⁶⁴Zn in Elliott's model with Majorana exchange and pairing: Casimir bounds

⁶⁴Zn is modelled as ten protons and 14 neutrons in the pf shell, a finite basis of ten oscillator orbitals, outside ⁴⁰Ca. In MeV,
H = −0.02 Q·Q − 0.5 M − 0.2 P,
where Q = Σ √(16π/5) r²Y₂ is Elliott's quadrupole operator within the shell (oscillator length 1), M sums the exchange of positions over all pairs, and P is isovector pairing, which has the eigenvalue 10 on one fully coherent L = S = 0 pair. Bound the ground-state energy E.

After allowing for any numerical error, bounds are rounded outwards (lower ones down, upper ones up). Gaps come from the printed numbers.

E is at least the sum of the terms' separate minima, which group theory bounds. Q·Q = 4C − 3L(L + 1) ≤ 4C, with the SU(3) Casimir C = λ² + μ² + λμ + 3λ + 3μ. The orbital symmetry is a Young diagram of 24 boxes, with at most four columns (for the four spin–isospin states), the first two holding at least 14. Its greatest C comes from giving its rows to orbitals (n_z, n_x, n_y) in an extreme order, with λ = Σ(n_z − n_x) and μ = Σ(n_x − n_y). For [4 4 4 4 4 2 2],
4·(3,0,0) + 4·(2,1,0) + 4·(1,2,0) + 4·(2,0,1) + 4·(0,3,0) + 2·(1,1,1) + 2·(0,2,1) = (34, 30, 8), so (λ, μ) = (4, 22) and C = 666.
Another order gives 4·(3,0,0) + 4·(2,1,0) + 4·(2,0,1) + 4·(1,2,0) + 4·(1,1,1) + 2·(1,0,2) + 2·(0,3,0) = (38, 22, 12), so (λ, μ) = (16, 10) and C = 594.
M is fixed by the diagram, as pairs in a row minus pairs in a column: 32 − 62 = −30.
The best eight of the 46 diagrams are:
diagram | quanta | (λ, μ) | C | M | −0.08 C − 0.5 M
[4 4 4 4 4 2 2] | (34, 30, 8) | (4, 22) | 666 | −30 | −38.28
[4 4 4 4 3 3 2] | 4·(3,0,0) + 4·(2,1,0) + 4·(1,2,0) + 4·(0,3,0) + 3·(2,0,1) + 3·(1,1,1) + 2·(0,2,1) = (33, 31, 8) | (2, 23) | 654 | −32 | −36.32
[4 4 4 4 4 2 1 1] | 4·(3,0,0) + 4·(2,1,0) + 4·(1,2,0) + 4·(2,0,1) + 4·(0,3,0) + 2·(1,1,1) + (0,2,1) + (1,0,2) = (35, 28, 9) | (7, 19) | 621 | −32 | −33.68
[4 4 4 4 3 3 1 1] | 4·(3,0,0) + 4·(2,1,0) + 4·(1,2,0) + 4·(0,3,0) + 3·(2,0,1) + 3·(1,1,1) + (0,2,1) + (1,0,2) = (34, 29, 9) | (5, 20) | 600 | −34 | −31
[4 4 4 4 3 2 2 1] | 4·(3,0,0) + 4·(2,1,0) + 4·(1,2,0) + 4·(0,3,0) + 3·(2,0,1) + 2·(1,1,1) + 2·(0,2,1) + (1,0,2) = (33, 30, 9) | (3, 21) | 585 | −36 | −28.8
[4 4 4 3 3 3 3] | 4·(3,0,0) + 4·(2,1,0) + 4·(1,2,0) + 3·(2,0,1) + 3·(0,3,0) + 3·(1,1,1) + 3·(0,2,1) = (33, 30, 9) | (3, 21) | 585 | −36 | −28.8
[4 4 4 4 4 1 1 1 1] | 4·(3,0,0) + 4·(2,1,0) + 4·(1,2,0) + 4·(2,0,1) + 4·(0,3,0) + (1,1,1) + (0,2,1) + (1,0,2) + (0,1,2) = (34, 28, 10) | (6, 18) | 540 | −36 | −25.2
[4 4 4 3 3 3 2 1] | 4·(3,0,0) + 4·(2,1,0) + 4·(1,2,0) + 3·(2,0,1) + 3·(0,3,0) + 3·(1,1,1) + 2·(0,2,1) + (1,0,2) = (34, 28, 10) | (6, 18) | 540 | −39 | −23.7

The SO(5) quasi-spin Casimir gives P = (24 − v)(22 − v)/8 + [t(t + 1) − T(T + 1)]/2, when v nucleons of isospin t are unpaired. For T ≥ 2, its greatest values are 63 at (v, t, T) = (0, 0, 2), 56 at (0, 0, 4), 53 at (2, 1, 2), 50 at (2, 1, 3) and 49 at (2, 0, 3). Together, E ≥ −38.28 − 0.2·63 = −50.88 MeV.

The density-matrix conditions DQG (⟨O†O⟩ ≥ 0 for O quadratic in the nucleon operators) and T1, T2 (⟨O†O + OO†⟩ ≥ 0 for cubic O), averaged over isospin with ⟨T²⟩ ≥ 6, treat the terms together. The caps Q·Q ≤ 2664, M ≤ −30 and P ≤ 63 can be added to them. Gaps to the best upper bound are shares of the quadrupole energy's cap, 53.28 MeV, and the relaxations' means are uncertified.
method | bound | gap | ⟨Q·Q⟩ | ⟨M⟩ | ⟨P⟩ | time
separate minima | ≥ −50.88 | 23% | – | – | – | –
DQG | ≥ −85.34 | 88% | 4356.45 | −27.08 | 58.75 | 0.3 s
DQG, caps | ≥ −50.88 | 23% | 2664.00 | −30.00 | 63.00 | 0.3 s
DQG, T1, T2 | ≥ −48.83 | 19% | 2813.86 | −28.57 | 34.15 | 29 s
DQG, T1, T2, caps | ≥ −46.67 | 15% | 2664.00 | −30.00 | 41.92 | 35 s
Hartree–Fock | ≤ −38.65 | – | 2513.00 | −30.01 | 17.00 | 0.5 s

The DQG optimum exceeds Q·Q's cap by 1692.45 and M's cap by 2.92. Adding one cap alone raises its bound to −52.39 for Q·Q and −83.49 for M, and the other changes nothing to these digits. With T1 and T2, the optimum exceeds Q·Q's cap by 149.86 and M's cap by 1.43. Bounding only the mean of T² admits states of lower isospin, for which these caps needn't hold. In the best trial state, the terms fall short of their caps by 0.02·(2664 − 2513.00) ≈ 3.02 MeV (Q·Q), 0.5·(−30 − (−30.01)) ≈ 0.01 MeV (M) and 0.2·(63 − 17.00) ≈ 9.20 MeV (P). In all, −46.67 ≤ E ≤ −38.65 MeV, with the lower bound from the row for DQG, T1, T2 and caps, whose own certificate isn't printed. Since no other term can pass its cap, the ground state has ⟨Q·Q⟩ ≥ (38.65 − 0.5·(−30) − 0.2·63)/0.02 ≥ 2052.